Bounds on the magnetization curve of the spin-1 Heisenberg antiferromagnet on the stacked triangular kagome lattice, J = (1, 1/4, 1, 2/3)

Spins 1 sit on the infinite stacked triangular kagome lattice (identical layers directly above each other). Its 3D cell has nine sites (A1 to A3, B1 to B6), and B5(0,−1,0) is B5 shifted by (0,−1,0) cells. Each cell's 27 bonds form four symmetry classes:
class 1, J₁ = 1: A1–B1, A1–B3, A1–B5(0,−1,0), A1–B6(0,−1,0), A2–B1, A2–B2, A2–B4, A2–B5, A3–B2, A3–B3, A3–B4(−1,0,0), A3–B6(−1,0,0) (in a layer, making sheets)
class 2, J₂ = 1/4: B1–B2, B1–B3, B2–B3, B4–B5, B4–B6, B5–B6 (in a layer, making triangles)
class 3, J₃ = 1: A1–A1(0,0,1), A2–A2(0,0,1), A3–A3(0,0,1) (between layers, making chains)
class 4, J₄ = 2/3: B1–B1(0,0,1), B2–B2(0,0,1), B3–B3(0,0,1), B4–B4(0,0,1), B5–B5(0,0,1), B6–B6(0,0,1) (between layers, making chains)
H = Σ J Sᵢ·Sⱼ − h Σ Sᶻᵢ counts each bond once, with ħ = 1. Bound the ground-state energy per site e at every h ≥ 0, and the field h* at which all spins become polarized.

Decimal bounds and ranges are rounded outwards (lower ends down, upper ends up). Gaps and the trial energy's size come from the rounded bounds.

Let c₁, c₂, c₃, c₄ be the mean of ⟨S·S⟩ over each class, and m that of ⟨Sᶻ⟩, which by site letter is m = (1/3)m(A) + (2/3)m(B). Then e = (4/3)c₁ + (1/6)c₂ + (1/3)c₃ + (4/9)c₄ − hm. A piece with total spin T has Tᶻ ≤ T, so any rising line under its levels, plotted against T, is an operator inequality in Tᶻ. Averaged over the piece's symmetry copies, it holds for these means in any state. S₁, S₂, … are a piece's spins as listed, and a sum of spins shares its letter with its quantum number.

The bond A1–B1 has levels −2, −1, 1 at T = 0, 1, 2, so c₁ ≥ max[−2, m(A) + m(B) − 2, 2m(A) + 2m(B) − 3].
The bond B1–B2 likewise gives c₂ ≥ max[−2, 2m(B) − 2, 4m(B) − 3].
The bond A1–A1(0,0,1) likewise gives c₃ ≥ max[−2, 2m(A) − 2, 4m(A) − 3].
The bond B1–B1(0,0,1) likewise gives c₄ ≥ max[−2, 2m(B) − 2, 4m(B) − 3].
(a) On the bow tie {A1, B1, B3, B5(0,−1,0), B6(0,−1,0)}, K = S₂+S₃, L = S₄+S₅, M = K+L and T = S₁+M give 2S₁·M + S₄·S₅ + S₂·S₃ = T(T+1) − M(M+1) + (1/2)L(L+1) + (1/2)K(K+1) − 6. Its lowest level for each T is −7, −8, −8, −8, 0, 10 at T = 0, 1, 2, 3, 4, 5, and Tᶻ averages to m(A) + 4m(B). So
  8c₁ + 2c₂ ≥ max[−8, 8m(A) + 32m(B) − 32, 10m(A) + 40m(B) − 40].
(b) On the square {A1, B1(0,0,1), B1, A1(0,0,1)} (opposite corners first), K = S₁+S₂, L = S₃+S₄ and T = K+L give K·L = (1/2)T(T+1) − (1/2)L(L+1) − (1/2)K(K+1). Its lowest level for each T is −6, −5, −3, 0, 4 at T = 0, 1, 2, 3, 4, and Tᶻ averages to 2m(A) + 2m(B). So
  2c₁ + c₃ + c₄ ≥ max[−6, 2m(A) + 2m(B) − 6, 4m(A) + 4m(B) − 7, 6m(A) + 6m(B) − 9, 8m(A) + 8m(B) − 12].
(c) On the triangle {A2, B1, B2}, T = S₁+S₂+S₃ gives S₁·S₂ + S₁·S₃ + S₂·S₃ = (1/2)T(T+1) − 3. Its lowest level for each T is −3, −2, 0, 3 at T = 0, 1, 2, 3, and Tᶻ averages to m(A) + 2m(B). So
  2c₁ + c₂ ≥ max[−3, m(A) + 2m(B) − 3, 2m(A) + 4m(B) − 4, 3m(A) + 6m(B) − 6].
(d) On the six-arm star {A1, B1, B3, A1(0,0,1), A1(0,0,−1), B5(0,−1,0), B6(0,−1,0)}, K = S₂+…+S₇ and T = S₁+K give S₁·K = (1/2)T(T+1) − (1/2)K(K+1) − 1. Its lowest level for each T is −2, −3, −4, −5, −6, −7, −1, 6 at T = 0, 1, 2, 3, 4, 5, 6, 7, and Tᶻ averages to 3m(A) + 4m(B). So
  4c₁ + 2c₃ ≥ max[−7, 18m(A) + 24m(B) − 37, 21m(A) + 28m(B) − 43].

Minimizing e under these, with c₁ ≤ 1, c₂ ≤ 1, c₃ ≤ 1, c₄ ≤ 1, |m(A)| ≤ 1 and |m(B)| ≤ 1, gives a broken line:
h | optimal c₁, c₂, c₃, c₄ | optimal m(A), m(B) | e ≥
0 to 4/3 | −1, 0, −3/2, −2 | 1/4, 0 | −49/18 − (1/12)h
4/3 to 16/9 | −1, 0, −3/2, −3/2 | 1/4, 1/4 | −5/2 − (1/4)h
16/9 to 8/3 | −9/8, 1/2, −5/4, −1 | 1/8, 1/2 | −41/18 − (3/8)h
8/3 to 14/3 | −5/4, 1, −1, −3/4 | 1/8, 9/16 | −13/6 − (5/12)h
14/3 to 6 | −7/8, 1, −7/4, 0 | 1/8, 3/4 | −19/12 − (13/24)h
6 to 58/9 | −3/4, 1, −3/2, 0 | 1/4, 3/4 | −4/3 − (7/12)h
58/9 to 74/9 | −1/2, 1, −4/3, 1/3 | 1/3, 5/6 | −43/54 − (2/3)h
74/9 to 26/3 | −1/8, 1, −1, 1/2 | 1/2, 7/8 | −1/9 − (3/4)h
26/3 to 146/15 | 1/16, 1, −1, 3/4 | 1/2, 15/16 | 1/4 − (19/24)h
above 146/15 | 1, 1, 1, 1 | 1, 1 | 41/18 − h
As e is concave in h, and its slope is at least −1, only the corners need proof, each by a positive combination of the inequalities. For example:
  h = 0: e = (4/9)c₄ + (1/6)(4c₁ + c₂) + (1/3)(2c₁ + c₃) ≥ −8/9 − 2/3 − 7/6 = −49/18
  h = 6: e = (7/18)(−c₂) + (2/9)(c₃ − 2m(A)) + (1/3)(c₄ − 4m(B)) + (1/9)(2c₁ + c₃ + c₄ − 4m(A) − 4m(B)) + (5/9)(2c₁ + c₂ − 2m(A) − 4m(B)) ≥ −7/18 − 4/9 − 1 − 7/9 − 20/9 = −29/6
  h = 146/15: e = (37/90)(−c₂) + (1/3)(c₃ − 4m(A)) + (4/9)(c₄ − 4m(B)) + (4/45)(4c₁ + c₂ − 5m(A) − 20m(B)) + (22/45)(2c₁ + c₂ − 3m(A) − 6m(B)) ≥ −37/90 − 1 − 4/3 − 16/9 − 44/15 = −671/90

Trial states give upper bounds. In the cone state the spins have azimuth 0° at A1, 0° at A2, 0° at A3, 180° at B1, 180° at B2, 180° at B3, 180° at B4, 180° at B5, 180° at B6, advancing by 0°, 0° and 180° per cell along the axes, and one polar angle θ. So e ≤ −(35/18) sin²θ + (41/18) cos²θ − h cos θ, which is least at cos θ = (9/76)h, up to 1.
State 1 has all spins up: c₁ = 1, c₂ = 1, c₃ = 1, c₄ = 1 and m = 1, so e ≤ 41/18 − h.

The pieces are added one at a time below. Gaps are relative to 1.944, the size of the trial energy at h = 0. The last column is what the inequalities allow once e is at most the trial energy, before that is rounded.
h | e ≥ from bonds | with (a) | with (b) | with (c) | with (d) | e ≤ | gap | m over its saturated value
0 | −4.556 | −3.056 | −2.889 | −2.889 | −2.723 | −1.944 (cone) | 40% | ≤ 0.47
2 | −4.556 | −3.278 | −3.139 | −3.139 | −3.028 | −2.181 (cone) | 44% | ≤ 0.66
4 | −4.612 | −4.167 | −4.028 | −3.945 | −3.834 | −2.891 (cone) | 49% | 0.04 to 0.80
6 | −5.389 | −5.260 | −5.038 | −4.834 | −4.834 | −4.076 (cone) | 39% | 0.26 to 0.91
8 | −6.723 | −6.378 | −6.199 | −6.130 | −6.130 | −5.733 (cone) | 20% | 0.48 to 1.00

Above h = 146/15 the lower bound equals the polarized state's energy, so h* ≤ 146/15. The cone is lower than that state up to h = 76/9. Small tilts εu, with u = 5, 5, 5, −2, −2, −2, −2, −2, −2 on A1, A2, A3, B1, B2, B3, B4, B5, B6 and reversed with each step along the third axis, do better. As Σ(uᵢ − uⱼ)² is 588, 0, 300 and 96 by class, they change a cell's energy by ε²/2 times hΣSᵢuᵢ² − ΣJSᵢSⱼ(uᵢ − uⱼ)² = 99h − 952, which is negative for h < 952/99. So 9.616 ≤ h* ≤ 9.734.